A moment hierarchy for spins 1 on a ring of 15 with second-neighbour bonds

All 15 sites have spin s = 1. H = Σ J Sᵢ·Sⱼ over 30 bonds:
J = 1 on the path 1–2–…–15, 1–3, 1–14, 1–15, 2–4, 2–15, 3–5, 4–6, 5–7, 6–8, 7–9, 8–10, 9–11, 10–12, 11–13, 12–14, 13–15
It has 1.4×10⁷ states and 30 site symmetries. Enclose its ground-state energy E₀.

Bounds are rounded outwards (lower ones down, upper ones up), and μ is rounded up. Gaps and percentages come from the printed bounds.

Luttinger–Tisza. The matrix J has det(x − J) = (x + 2)²(x + 1)⁴(x − 4)(x⁴ − 2x³ − 6x² + 7x + 1)². Its lowest eigenvalue is about −2.1654 (2-fold), so J + μ ⪰ 0 for μ = 2.166. Then H + ½Σ μSᵢ² is a sum of squares, and E₀ ≥ −½Σ μ s(s+1) = −½(15×2.166×2) ≥ −32.490. With s² instead, unentangled states have ⟨H⟩ ≥ −16.245.

Or split H into solvable pieces and their symmetry images, and add up the minima. S(A) sums the spins on the sites A:
  0.25 S₁·S(3,14) ≥ −0.25×1×(2 + 1) = −0.75 [15 images]
  0.25 S(1,2,3)² ≥ 0 [15 images]
Pairs in several pieces get their full J: 2×0.5 = 1 on 1–2; 0.5 + 2×0.25 = 1 on 1–3 (and pairs equivalent by symmetry). Subtract the squares' s(s+1) terms, 11.25×2 = 22.5. So E₀ ≥ −15×0.75 − 22.5 = −33.75. Luttinger–Tisza's optimum would make 0.25 S₁·S(3,14) ≈ −0.98, below its minimum.

From above, couple spins of sizes a and b to c (a ⊗ b → c), step by step. In a coupled state Sᵢ acts as gᵢS(A) (projection theorem), with g = 1 at first. Joining A to B adds the energy K times the product S(A)·S(B), where K = Σ J gᵢgⱼ over the bonds between them:
  Align S(1,13) to 2: g = 1/2.
  Align S(3,6) to 2: g = 1/2.
  Align S(5,8) to 2: g = 1/2.
  Align S(7,10) to 2: g = 1/2.
  Align S(9,12) to 2: g = 1/2.
  Align S(11,14) to 2: g = 1/2.
  S(1,13) with S₁₅, 2 ⊗ 1 → 1: product (2 − 6 − 2)/2 = −3, K = 2×1×(1/2) = 1, energy −3; g scales by (6 − 3)/2 = 3/2 and −1/2.
  S(1,13,15) with S(11,14), 1 ⊗ 2 → 1: product (2 − 2 − 6)/2 = −3, K = 3×1×(1/2)×(3/4) + 1×(−1/2)×(1/2) = 0.875, energy −2.625; g scales by (2 − 3)/2 = −1/2 and 3/2.
  S₂ with S₄, 1 ⊗ 1 → 1: product (2 − 2 − 2)/2 = −1, K = 1, energy −1; g scales by 1/2 and 1/2.
  S(1,11,13,14,15) with S(9,12), 1 ⊗ 2 → 1: product (2 − 2 − 6)/2 = −3, K = 3×1×(1/2)×(3/4) + 1×(−3/8)×(1/2) = 0.9375, energy −2.8125; g scales by (2 − 3)/2 = −1/2 and 3/2.
  S(1,9,11…15) with S(7,10), 1 ⊗ 2 → 1: product (2 − 2 − 6)/2 = −3, K = 3×1×(1/2)×(3/4) + 1×(−3/8)×(1/2) = 0.9375, energy −2.8125; g scales by (2 − 3)/2 = −1/2 and 3/2.
  S(2,4) with S(3,6), 1 ⊗ 2 → 1: product (2 − 2 − 6)/2 = −3, K = 3×1×(1/2)×(1/2) = 0.75, energy −2.25; g scales by (2 − 3)/2 = −1/2 and 3/2.
  S(2,3,4,6) with S(5,8), 1 ⊗ 2 → 1: product (2 − 2 − 6)/2 = −3, K = 3×1×(1/2)×(3/4) + 1×(−1/4)×(1/2) = 1, energy −3; g scales by (2 − 3)/2 = −1/2 and 3/2.
  S(1,7,9…15) with S(2…6,8), 1 ⊗ 1 → 0: product (0 − 2 − 2)/2 = −2, K = 1×(−3/32)×(1/8) + 1×(−3/8)×(−3/32) + 3×1×(3/4)×(3/4) + 2×1×(−3/8)×(3/4) + 1×(1/16)×(1/8) = 37/32, energy −2.3125.
So E₀ ≤ −2×3 − 2.625 − 1 − 2×2.8125 − 2.25 − 2.3125 = −19.8125, with S = 0.

Matrix-product states of spin 0 keeping 10, 30, 100 and 300 multiplets (5 s) certify E₀ ≤ −22.314, −22.818, −22.890 and −22.891. From below, minimize ⟨H⟩ over moments that obey ⟨O†O⟩ ≥ 0 for O in a growing span of operators, and two commutator conditions that any ground state meets. Quadratics are Sᵢ·Sⱼ, Sᵢ×Sⱼ and the symmetric traceless tensors SᵢᵃSⱼᵇ (also with i = j). Gaps are relative to the best trial energy, −22.891:
  the identity and the 15 spins, which is Luttinger–Tisza with the best μ (7 moments, <0.1 s): E₀ ≥ −32.481, gap 42%
  + quadratics on the 30 bonds (81 moments, 0.1 s): E₀ ≥ −24.077, gap 5.2%
  + quadratics on 60 pairs within distance 2 (186 moments, 0.2 s): E₀ ≥ −23.893, gap 4.4%
  + quadratics on all 105 pairs (231 moments, 0.4 s): E₀ ≥ −23.787, gap 3.9%
  + ⟨[H, Sᵢ·Sⱼ×Sₖ]⟩ = 0 (231 moments, 0.3 s): E₀ ≥ −23.760, gap 3.8%
  + ⟨[O†, [H, O]]⟩ ≥ 0 (231 moments, 1 s): E₀ ≥ −23.589, gap 3.0%
  + Sᵢ(Sⱼ·Sₖ) and Sᵢ·Sⱼ×Sₖ on connected sites (1164 moments, 4 s): E₀ ≥ −23.185, gap 1.3%
So −1.5457 ≤ E₀/15 ≤ −1.5260. Entanglement gains at least −16.245 + 22.891 = 6.646, and the enclosure's width, 0.294, is 4.4% of that.

The quadratics gain 8.694 in reaching −23.787. That bound falls to −24.491 (8% of the gain lost) without Sᵢ·Sⱼ, falls to −28.063 (49% of the gain lost) without Sᵢ×Sⱼ and falls to −23.806 (under 1% of the gain lost) without the tensors.

Uncertified mean ⟨Sᵢ·Sⱼ⟩ in the last relaxation (trial state in brackets):
  distance 1: −0.252 (−0.221) on 15 pairs like 1–2, −1.294 (−1.305) on 15 pairs like 1–3
  distance 2: 0.403 (0.358) on 15 pairs like 1–4, 0.627 (0.653) on 15 pairs like 1–5
  distance 3: −0.416 (−0.388) on 15 pairs like 1–6, −0.449 (−0.489) on 15 pairs like 1–7
  distance 4: 0.381 (0.392) on 15 pairs like 1–8
The pieces' gap of 47% arises as the trial state's unrounded correlations give 0.25 S₁·S(3,14) ≈ −0.65 against −0.75 and 0.25 S(1,2,3)² ≈ 0.63 against 0.

With ⟨H⟩ at most the trial energy, quadratics and commutators certify that in any ground state ⟨Sᵢ·Sⱼ⟩, averaged over the 15 pairs like 1–2, is in [−0.558, −0.14], out of [−2, 1]. Likewise S(S+1) ≤ 3.5, so the total spin is at most 1.